Conditions for an energy difference from 2-RDM bounds: 7 electrons in 7 orbitals of the radical cation of borinic acid

BH₃O⁺, the radical cation of borinic acid (SMILES BO). It lies in the yz plane. Bond lengths in Å: B–O 1.24; B–H3, B–H4 1.20. We keep 7 electrons in 7 delocalized ROHF/def2-SVP orbitals of the doublet, named by their main parts, and freeze the other 8. Filled in the mean field: 1 = σ(H3–B–H4), 2 = πy(B–O), 3 = πx(B–O). Half filled: 4 = py(B) − py(O) − s(H3) + s(H4). Empty: 5 = πx*(B–O), 6 = σ*(B–H3) + σ*(B–H4), 7 = σ*(B–H3) − σ*(B–H4).

H = Σ h_pq E_pq + ½ Σ (pq|rs)(E_pq E_rs − δ_qr E_ps), where E_pq = a_p†a_q + b_p†b_q, and a and b annihilate up and down electrons. Our bounds are for this finite model, defined by these rounded integrals, with h_pq = h_qp, (pq|rs) = (qp|rs) = (rs|pq) and all others zero. Repulsion integrals under 8 were replaced by their mean field. All energies are in millihartree.
h11 = −3052, h22 = −3578, h33 = −3641, h44 = −2924, h55 = −2797, h66 = −2156, h77 = −2396, h16 = −230, h24 = 249, h27 = −57, h35 = 222, h47 = 337
(11|11) = 541, (11|22) = 317, (11|33) = 282, (11|44) = 458, (11|55) = 417, (11|66) = 517, (11|77) = 457, (22|22) = 599, (22|33) = 588, (22|44) = 387, (22|55) = 402, (22|66) = 309, (22|77) = 404, (33|33) = 704, (33|44) = 354, (33|55) = 421, (33|66) = 276, (33|77) = 372, (44|44) = 444, (44|55) = 382, (44|66) = 447, (44|77) = 439, (55|55) = 475, (55|66) = 408, (55|77) = 423, (66|66) = 528, (66|77) = 456, (77|77) = 486
(12|12) = 27, (14|14) = 135, (15|15) = 46, (16|16) = 95, (17|17) = 44, (23|23) = 28, (24|24) = 108, (25|25) = 9, (26|26) = 9, (27|27) = 56, (34|34) = 8, (35|35) = 81, (45|45) = 12, (46|46) = 75, (47|47) = 84, (56|56) = 38, (57|57) = 15, (67|67) = 88
(11|16) = 47, (11|24) = 90, (11|27) = −31, (11|35) = 50, (11|47) = 24, (22|16) = 32, (22|24) = −128, (22|27) = 45, (22|35) = −88, (22|47) = −97, (33|16) = 37, (33|24) = −144, (33|27) = 53, (33|35) = −133, (33|47) = −103, (44|24) = 33, (44|47) = 9, (55|16) = 82, (55|27) = −31, (55|35) = 21, (55|47) = −59, (66|16) = 33, (66|24) = 86, (66|27) = −25, (66|35) = 49, (66|47) = 35, (77|16) = 26, (77|24) = 38, (77|27) = −33, (77|35) = 21, (77|47) = −23
(12|14) = 58, (12|17) = 9, (12|26) = −8, (12|46) = −28, (12|67) = −42, (13|15) = 12, (13|56) = 10, (14|17) = 34, (14|26) = −22, (14|46) = −74, (14|67) = −100, (15|36) = 10, (15|56) = 38, (16|27) = −29, (16|35) = 17, (16|47) = −58, (17|26) = −17, (17|46) = −48, (17|67) = −36, (23|34) = −13, (23|45) = 9, (23|57) = −10, (24|27) = −50, (24|35) = 70, (24|47) = 49, (26|46) = 26, (26|67) = 20, (27|35) = −47, (27|47) = 14, (35|47) = 19, (36|56) = 10, (45|57) = −10, (46|67) = 68

Let Δ be the energy of the lowest singlet with 6 electrons less that of the lowest doublet with 7, which is an ionization energy within these orbitals. The difference of two lower bounds only estimates Δ. A rigorous window takes each lower bound against the other state's upper bound, so its width is the sum of the two gaps. Which conditions narrow it? The variational 2-RDM (two-electron reduced density matrix) lower bound, or bootstrap, is a semidefinite program. Its unknowns are the one- and two-body moments (expectation values), and it minimizes ⟨H⟩ under conditions that the true state meets. The moments that it finds, the minimizer, need not be those of any state. They can be taken real, and averaged over spin rotations and the changes of orbitals' signs that leave H unchanged. For an open shell, averaging over rotations makes the program smaller but the bound weaker. We start with the sum rules ⟨N⟩ = 7, ⟨E_pq N⟩ = 7⟨E_pq⟩ and ⟨S²⟩ = ¾ for the doublet, or ⟨N⟩ = 6, ⟨E_pq N⟩ = 6⟨E_pq⟩ and ⟨S²⟩ = 0 for the singlet, and with ⟨O†O⟩ ≥ 0 for every O that removes two electrons (the P condition), adds two (Q) or moves one (G). At each step we try further conditions, going on to larger ones, up to a limit, if none gains much. We shortlist them by their results, and from that list keep for both states the cheapest that narrows the window at least half as much as the best. Where a cost differs between the states we give the larger.

For orbital 1, say, α1 = a1†a1, β1 = b1†b1, α1′ = 1 − α1, n1 = E11, m1 = 2 − n1, q1 = n1 − 1, S1 is its spin, and z1, s1 and d1 project on zero, single and double occupation. Numbers are computed in floating point unless they are called proved. Proved bounds are rounded outwards. Unproved energies and gains can be off by 1 in their last digit, as we round them so that they add up. Working uses the printed numbers, an expectation value given without working uses the unrounded moments, and a 0 may be a small number rounded.

The upper bounds come from trial states. Their main configurations are given as the number of electrons in each orbital, with their weights rounded down.
With 7 electrons, the lowest doublet eigenvector is at −14891.281, with 2221000 94.8%, 2112100 1.3%, 1221010 0.82%, 2201200 0.41%, 2121001 0.36%, 2111101 0.34%.
With 6 electrons, the lowest singlet eigenvector is at −14168.577, with 2220000 84.6%, 2121000 4.4%, 2022000 4.0%, 0222000 2.5%, 2111100 1.8%, 2021001 0.47%.
They put Δ at 722.704.

Step 1. P, Q and G leave gaps of 14.554 and 7.949. So the difference of the two lower bounds has an error of +6.605, and the window on Δ has width 22.503.

We look at the doublet. We show a few of the moments, rounded, in units of 10⁻⁴. We mostly pick ones that differ a lot from the trial state's, or that a test below depends on.
moment | meaning | trial state | minimizer
m1m3 | holes in σ(H3–B–H4) times holes in πx(B–O) | 12 | 239
m1n5 | holes in σ(H3–B–H4) times electrons in πx*(B–O) | 64 | 348
m1n7 | holes in σ(H3–B–H4) times electrons in orbital 7 | 73 | 204
m2n7 | holes in πy(B–O) times electrons in orbital 7 | 148 | 331
S4·S7 | spin correlation of orbital 4 and orbital 7 | −29 | −46
E51² | a pair from σ(H3–B–H4) to πx*(B–O) | −698 | −1536
E61E74 | electrons from σ(H3–B–H4) to orbital 6 and from orbital 4 to orbital 7 | 429 | 864
Against the trial state, the minimizer changes the terms of H that move no electrons by +13.50. Among the others, it saves most on moving a pair from σ(H3–B–H4) to πx*(B–O) (−3.85), then two electrons from σ(H3–B–H4) and orbital 4 to orbitals 6 and 7 (−3.79), then an electron from σ(H3–B–H4) to orbital 6 (−3.73).

To find the numbered tests, we scan thousands of simple inequalities at the minimizer, and pick a few that it breaks, favouring short ones with a large estimated gain. For contrast, we sometimes add one that it meets.

Erdahl's T1 condition is ⟨O†O + OO†⟩ ≥ 0 for any sum O of products of three annihilators. The three-body terms cancel.
(1) This tests the amplitude for moving two electrons from πy(B–O) and orbital 6 to σ(H3–B–H4) and orbital 7 with the T1 operators u = b1a2a7, v = a1b2a7 and w = a2b2a6, writing (u,v) for ⟨u†v + vu†⟩.
(u,u) = ⟨β1α2α7 + β1′α2′α7′⟩ = ⟨½ n7 + ¼ m1m2 − ¼ m1n7 − ¼ m2n7 − ⅓ S1·S2 − ⅓ S1·S7 + ⅓ S2·S7⟩ = ½(199) + ¼(144) − ¼(204) − ¼(331) − ⅓(19) − ⅓(17) + ⅓(−30) = −20.25, which is already impossible
(v,v) = ⟨α1β2α7 + α1′β2′α7′⟩ = ⟨½ n7 + ¼ m1m2 − ¼ m1n7 − ¼ m2n7 − ⅓ S1·S2 + ⅓ S1·S7 − ⅓ S2·S7⟩ = ½(199) + ¼(144) − ¼(204) − ¼(331) − ⅓(19) + ⅓(17) − ⅓(−30) ≈ 11.1
(w,w) = ⟨α2β2α6 + α2′β2′α6′⟩ = ⟨½ n6 + z2 − ½ m2n6⟩ = ½(252) + 68 − ½(99) = 144.5
(u,v) = ⟨−a1†b2†b1a2⟩ = ⟨⅔ S1·S2⟩ = ⅔(19) ≈ 12.7
(u,w) = ⟨−a7†b1†b2a6⟩ = ⟨−⅓ E12E76 − ⅙ E72E16⟩ = −⅓(176) − ⅙(−130) = −37
(v,w) = ⟨a1†a7†a6a2⟩ = ⟨⅙ E12E76 − ⅙ E72E16⟩ = ⅙(176) − ⅙(−130) = 51
For O = 2u − v + w, (O,O) = 4(−20.25) + 11.1 + 144.5 − 4(12.7) + 4(−37) − 2(51) ≈ −226, which is impossible. The trial state gives 92. Mixing in 226/318 ≈ 71% of the trial state would repair it, so alone it can close at most that much of the gap.

(2) Let T = S4 + S6 + S7, the spin of orbitals 4, 6 and 7, and X = s4 − s6 − s7. If just 4 is singly occupied, X = 1 and a spin is left over, so T² ≥ ¾. Otherwise X ≤ 0. So T² ≥ ¾X.
⟨T² − ¾X⟩ = ⟨(3/2) s6 + (3/2) s7 + 2 S4·S6 + 2 S4·S7 + 2 S6·S7⟩ = (3/2)(132) + (3/2)(53) + 2(−50) + 2(−46) + 2(−23) = 39.5, so it holds. The trial state gives 198.

(3) An odd number of electrons in orbitals 2, 4 and 7 leaves a net spin. With Y = m2 − q4 − n7 and T = S2 + S4 + S7, Y + 2Tz is odd, so its square is at least 1, and averaging over rotations gives 3Y² + 4T² ≥ 3.
⟨Y²⟩ = ⟨1 + m2 + n7 + 2 z2 − s4 + 2 d7 − 2 m2q4 − 2 m2n7 + 2 q4n7⟩ = 10000 + 365 + 199 + 2(68) − 9777 + 2(73) − 2(177) − 2(331) + 2(−20) = 13
⟨T²⟩ = ⟨¾ s2 + ¾ s4 + ¾ s7 + 2 S2·S4 + 2 S2·S7 + 2 S4·S7⟩ = ¾(229) + ¾(9777) + ¾(53) + 2(−15) + 2(−30) + 2(−46) ≈ 7362
⟨3Y² + 4T² − 3⟩ = 3(13) + 4(7362) − 30000 = −513, which is impossible. The trial state gives 247.

We look at the singlet.
moment | meaning | trial state | minimizer
z1 | σ(H3–B–H4) empty | 328 | 367
m1m3 | holes in σ(H3–B–H4) times holes in πx(B–O) | 40 | 291
m1n5 | holes in σ(H3–B–H4) times electrons in πx*(B–O) | 99 | 364
S1·S3 | spin correlation of σ(H3–B–H4) and πx(B–O) | −2 | −43
E53² | a pair from πx(B–O) to πx*(B–O) | −883 | −1231
Against the trial state, the minimizer changes the terms of H that move no electrons by +10.06. Among the others, it saves most on moving a pair from πx(B–O) to πx*(B–O) (−2.81), then two electrons from πy(B–O) and πx(B–O) to πx*(B–O) and orbital 7 (−2.64), then an electron from πy(B–O) to orbital 4 (−2.62).

(4) W = 2 S1·S3 + S1·S2 vanishes unless σ(H3–B–H4) has an unpaired electron. If only orbital 3 has one too, W ≥ −3/2, and if only 2 has, W ≥ −¾. If both have, W is ¾ in the quartet and −¾ ± ½√3 in the doublets. So, rounding down, W ≥ −(13/8) s1.
⟨(13/8) s1 + 2 S1·S3 + S1·S2⟩ = (13/8)(21) + 2(−43) + (−19) ≈ −71, which is impossible. The trial state gives 48. So alone it can close at most 71/119 ≈ 60% of the gap.

T2 is like T1, but for products of a creator followed by two annihilators. T2′ extends T2 by letting each of its two squares add its own single annihilators, on any of the same orbitals, to O. Braces limit O to some orbitals. Three sets in braces give the orbitals for each of O's three factors. Doublet or quartet limits O to that spin. We can ask that a few orbitals have a positive reduced density matrix, with only the electron numbers and spins that the other orbitals can complete. Its higher moments are new unknowns, shared with any other condition on those orbitals.
A condition's cost is its number of Lagrange multipliers: one for an equation or inequality, and r(r + 1)/2 for each spin block with r rows, which makes 3724 for P, Q and G. Its gain is the rise in the bound when we add it and solve again.
To search for good orbitals for a type of condition, we estimate the gains of many choices for one state, solve with up to three of the most promising, and list the best for that state. Other candidates may just take the orbitals of a numbered test. In all we solve with 25 conditions, and list 12.
condition | cost | doublet's gain | singlet's gain | error | width
(1) alone | 1 | 0.315 | 0.000 | +6.290 | 22.188
(4) alone | 1 | 0.000 | 0.329 | +6.934 | 22.174
(1) with any coefficients | 6 | 0.355 | 0.000 | +6.250 | 22.148
(3) for every choice of orbitals | 35 | 0.315 | 0.141 | +6.431 | 22.047
density matrix of {1,2,3} | 105 | 0.024 | 0.398 | +6.979 | 22.081
T2′ on {1,6}†{4}{1,6} | 115 | 0.491 | 0.001 | +6.115 | 22.011
T1 on {1,3,5,6} | 220 | 1.504 | 0.631 | +5.732 | 20.368
T2 on {2,4,7} | 423 | 0.548 | 0.145 | +6.202 | 21.810
quartet T2 on {1,6,7}†{1,4,6,7}{2,4,6,7} | 465 | 2.105 | 0.544 | +5.044 | 19.854
T1 on {1,2,4,6,7} | 875 | 4.738 | 1.269 | +3.136 | 16.496
density matrix of {1,4,6,7} | 943 | 4.102 | 0.949 | +3.452 | 17.452
T2 on {1,6,7}†{4,7}{1,2,6,7} | 1266 | 2.835 | 0.161 | +3.931 | 19.507
We keep T1 on {1,2,4,6,7}, and the gaps become 9.816 and 6.680.

Step 2. The doublet has the larger gap.
moment | meaning | trial state | minimizer
d5 | πx*(B–O) doubly occupied | 63 | 133
m1n5 | holes in σ(H3–B–H4) times electrons in πx*(B–O) | 64 | 398
m1n6 | holes in σ(H3–B–H4) times electrons in orbital 6 | 254 | 387
n5n6 | electrons in πx*(B–O) times electrons in orbital 6 | 11 | 190
E51² | a pair from σ(H3–B–H4) to πx*(B–O) | −698 | −1748

The negative eigenvalues of the whole T1 matrix, over spin orbitals, add up to −1176 in those units, with most weight on products of the orbitals 116 (7%), 137 (7%), 145 (6%) and 156 (5%). Those of T2 add up to −6146, led by 1†16 (4%), 1†14 (4%), 5†16 (4%) and 5†17 (3%).

(5) This tests the amplitude for moving a pair from σ(H3–B–H4) to πx*(B–O) with the T1 operators u = a1b1a6, v = a5b5a6 and w = a6a7b7.
(u,u) = ⟨α1β1α6 + α1′β1′α6′⟩ = ⟨½ n6 + z1 − ½ m1n6⟩ = 55
(v,v) = ⟨α5β5α6 + α5′β5′α6′⟩ = ⟨1 − n5 − ½ n6 + d5 + ½ n5n6⟩ = 9677
(w,w) = ⟨α6α7β7 + α6′α7′β7′⟩ = ⟨1 − ½ n6 − n7 + d7 + ½ n6n7⟩ = 9784
(u,v) = ⟨a5†b5†b1a1⟩ = ⟨½ E51²⟩ = −874
(u,w) = ⟨a7†b7†b1a1⟩ = ⟨½ E71²⟩ = −298
(v,w) = ⟨a7†b7†b5a5⟩ = ⟨½ E75²⟩ = 17
For O = 20u + 2v + w, (O,O) = 400(55) + 4(9677) + 9784 + 80(−874) + 40(−298) + 4(17) = −11280, which is impossible. The trial state gives 22950.

(6) The spin of πx(B–O) can couple to πx*(B–O) only while that holds one electron, and S3·S5 is −¾ in a singlet and ¼ in a triplet. So S3·S5 ≥ −¾ s5.
⟨¾ s5 + S3·S5⟩ = ¾(177) + (−150) = −17.25, which is impossible. The trial state gives 3.9.

We solve with 32 conditions, and list 11. From a long list like this one we also drop some at random, but never the best of all for that state.
condition | cost | doublet's gain | singlet's gain | error | width
density matrix of {3,5} | 15 | 0.101 | 0.476 | +3.511 | 15.919
(6) for every choice of orbitals | 42 | 0.133 | 0.507 | +3.510 | 15.856
T1 on {6}{1,5,7}{1,5,7} | 51 | 0.499 | 0.000 | +2.637 | 15.997
T1 on {1,5,6,7} | 220 | 0.605 | 0.000 | +2.531 | 15.891
T1 on {1,3,5,6} | 220 | 0.905 | 0.353 | +2.584 | 15.238
T2′ on {1,5,6} | 606 | 1.025 | 0.255 | +2.366 | 15.216
T2 on {1,3,5}†{3,6}{1,5,6} | 681 | 0.846 | 1.260 | +3.550 | 14.390
quartet T2 on {1,5,6}†{1,3,5,6}{2,3,4,5,6,7} | 1485 | 1.523 | 1.519 | +3.132 | 13.454
density matrices of {1,3,5,6} and {1,5,6,7} | 1886 | 2.971 | 2.021 | +2.186 | 11.504
T1 on {1,3,4,5,6,7} | 2695 | 2.299 | 0.811 | +1.648 | 13.386
T2 on {1,3,5,6}†{1,5,6}{1,3,4,5} | 3906 | 2.001 | 1.481 | +2.616 | 13.014
We keep quartet T2 on {1,5,6}†{1,3,5,6}{2,3,4,5,6,7}, and the gaps become 8.293 and 5.161.

Step 3. The doublet has the larger gap.
moment | meaning | trial state | minimizer
m1n5 | holes in σ(H3–B–H4) times electrons in πx*(B–O) | 64 | 315
m1n6 | holes in σ(H3–B–H4) times electrons in orbital 6 | 254 | 375
n5n6 | electrons in πx*(B–O) times electrons in orbital 6 | 11 | 203
E51² | a pair from σ(H3–B–H4) to πx*(B–O) | −698 | −1302
E61E74 | electrons from σ(H3–B–H4) to orbital 6 and from orbital 4 to orbital 7 | 429 | 677

(7) This tests the amplitude for moving a pair from σ(H3–B–H4) to πx*(B–O) with the T2′ operators u = n6a5, v = m1a5 and w = E51a1.
(u,u) = ⟨n6 + 2 d6⟩ = 222 + 2(45) = 312
(v,v) = ⟨m1 + 2 z1⟩ = 322 + 2(106) = 534
(w,w) = ⟨1 − m1 − ½ n5 + z1 + ½ m1n5⟩ = 10000 − 322 − ½(433) + 106 + ½(315) = 9725
(u,v) = ⟨m1n6⟩ = 375
(u,w) = 0
(v,w) = ⟨E51²⟩ = −1302
For O = 10u − 9v − w, (O,O) = 100(312) + 81(534) + 9725 − 180(375) − 20(0) + 18(−1302) = −6757, which is impossible. The trial state gives 7074.

(8) This tests the amplitude for moving a pair from σ(H3–B–H4) to πx*(B–O) with the T1 operators u = a1b1a6, v = a5b5a6 and w = a6a7b7.
(u,u) = ⟨α1β1α6 + α1′β1′α6′⟩ = ⟨½ n6 + z1 − ½ m1n6⟩ = 30
(v,v) = ⟨α5β5α6 + α5′β5′α6′⟩ = ⟨1 − n5 − ½ n6 + d5 + ½ n5n6⟩ = 9657
(w,w) = ⟨α6α7β7 + α6′α7′β7′⟩ = ⟨1 − ½ n6 − n7 + d7 + ½ n6n7⟩ = 9796
(u,v) = ⟨a5†b5†b1a1⟩ = ⟨½ E51²⟩ = −651
(u,w) = ⟨a7†b7†b1a1⟩ = ⟨½ E71²⟩ = −311
(v,w) = ⟨a7†b7†b5a5⟩ = ⟨½ E75²⟩ = 14
For O = 20u + v + w, (O,O) = 400(30) + 9657 + 9796 + 40(−651) + 40(−311) + 2(14) = −6999, which is impossible. The trial state gives 7962.

We solve with 18 conditions, and list 11.
condition | cost | doublet's gain | singlet's gain | error | width
(8) with any coefficients | 6 | 0.357 | 0.000 | +2.775 | 13.097
T2′ on {1,5,6} | 606 | 0.379 | 0.000 | +2.753 | 13.075
density matrix of {1,5,6,7} | 943 | 1.040 | 0.036 | +2.128 | 12.378
density matrix of {1,3,5,6} | 943 | 1.553 | 0.569 | +2.148 | 11.332
quartet T2 on {2,6,7}†{2,4,5,6,7}{3,4,5,6,7} | 1035 | 0.660 | 0.115 | +2.587 | 12.679
T2 on {1,3,5,6} | 2380 | 1.131 | 0.137 | +2.138 | 12.186
T1 on {1,3,4,5,6,7} | 2695 | 1.609 | 0.155 | +1.678 | 11.690
T2′ on {1,3,5,6} | 2928 | 1.200 | 0.231 | +2.163 | 12.023
T2′ on {1,2,3,4,5}†{4,5}{1,2,3,4} | 4285 | 0.004 | 0.230 | +3.358 | 13.220
all of T1 | 6958 | 3.470 | 1.630 | +1.292 | 8.354
quartet T2 | 10878 | 2.702 | 1.977 | +2.407 | 8.775
We keep all of T1, and the gaps become 4.823 and 3.531.

Step 4. The doublet has the larger gap.
moment | meaning | trial state | minimizer
m1m2 | holes in σ(H3–B–H4) times holes in πy(B–O) | 21 | 132
m1m3 | holes in σ(H3–B–H4) times holes in πx(B–O) | 12 | 130
m1n5 | holes in σ(H3–B–H4) times electrons in πx*(B–O) | 64 | 239
E51² | a pair from σ(H3–B–H4) to πx*(B–O) | −698 | −1033
E61E74 | electrons from σ(H3–B–H4) to orbital 6 and from orbital 4 to orbital 7 | 429 | 542

We solve with 10 conditions, and list 5.
condition | cost | doublet's gain | singlet's gain | error | width
density matrix of {2,4,6,7} | 943 | 1.214 | 0.269 | +0.347 | 6.871
T2 on {2,4,6,7} | 2380 | 0.446 | 0.059 | +0.905 | 7.849
T1 on {1,2,3,4,5,6} | 2695 | 0.000 | 0.000 | +1.292 | 8.354
quartet T2 on {1,2,4,5,6,7}†{1,3,4,5,6,7}{2,3,4,5,6,7} | 8001 | 0.872 | 0.785 | +1.205 | 6.697
T2′ on {1,2,4,6,7} | 10455 | 2.298 | 0.729 | −0.277 | 5.327
We keep quartet T2 on {1,2,4,5,6,7}†{1,3,4,5,6,7}{2,3,4,5,6,7}, and the gaps become 3.951 and 2.746.

Step 5. The doublet has the larger gap.
moment | meaning | trial state | minimizer
m1m2 | holes in σ(H3–B–H4) times holes in πy(B–O) | 21 | 99
m1m3 | holes in σ(H3–B–H4) times holes in πx(B–O) | 12 | 102
m1n5 | holes in σ(H3–B–H4) times electrons in πx*(B–O) | 64 | 182
E51² | a pair from σ(H3–B–H4) to πx*(B–O) | −698 | −960
E61E74 | electrons from σ(H3–B–H4) to orbital 6 and from orbital 4 to orbital 7 | 429 | 510

We solve with 6 conditions, and list 4.
condition | cost | doublet's gain | singlet's gain | error | width
density matrix of {2,4,6,7} | 943 | 0.519 | 0.063 | +0.749 | 6.115
T2 on {1,2,4,6,7}†{1,4,6}{1,6,7} | 2950 | 0.008 | 0.000 | +1.197 | 6.689
T2′ on {1,2,4,6,7}†{1,2,4}{1,2,4,6,7} | 7705 | 1.188 | 0.161 | +0.178 | 5.348
quartet T2 | 10878 | 0.057 | 0.166 | +1.314 | 6.474
We keep T2′ on {1,2,4,6,7}†{1,2,4}{1,2,4,6,7}, and the gaps become 2.763 and 2.585.

In one more step we find no promising test that differs much from the earlier ones. We solve with 4 conditions, but the one that we would keep narrows the window by only 8%. We stop without it.

For comparison, P, Q and G would leave 5.477 and 4.107 with all of T1 at a cost of 6958, or 0.498 and 0.376 with all of T2′ at a cost of 74781.

For the member of the multiplet with Sz = S, which S₊ annihilates, instead of the average over rotations, P, Q and G alone would cost 10675 and leave an energy gap of 6.818 for the doublet.

For the conditions that we kept, the Lagrange multipliers write H as a constant plus terms with nonnegative expectation values (a sum-of-squares certificate, too long to print). Rounding them and the trial states, checking in exact arithmetic and rounding the result outwards proves −14894.045 ≤ E(doublet) ≤ −14891.281 and −14171.162 ≤ E(singlet) ≤ −14168.576.
So 720.119 ≤ Δ ≤ 725.469.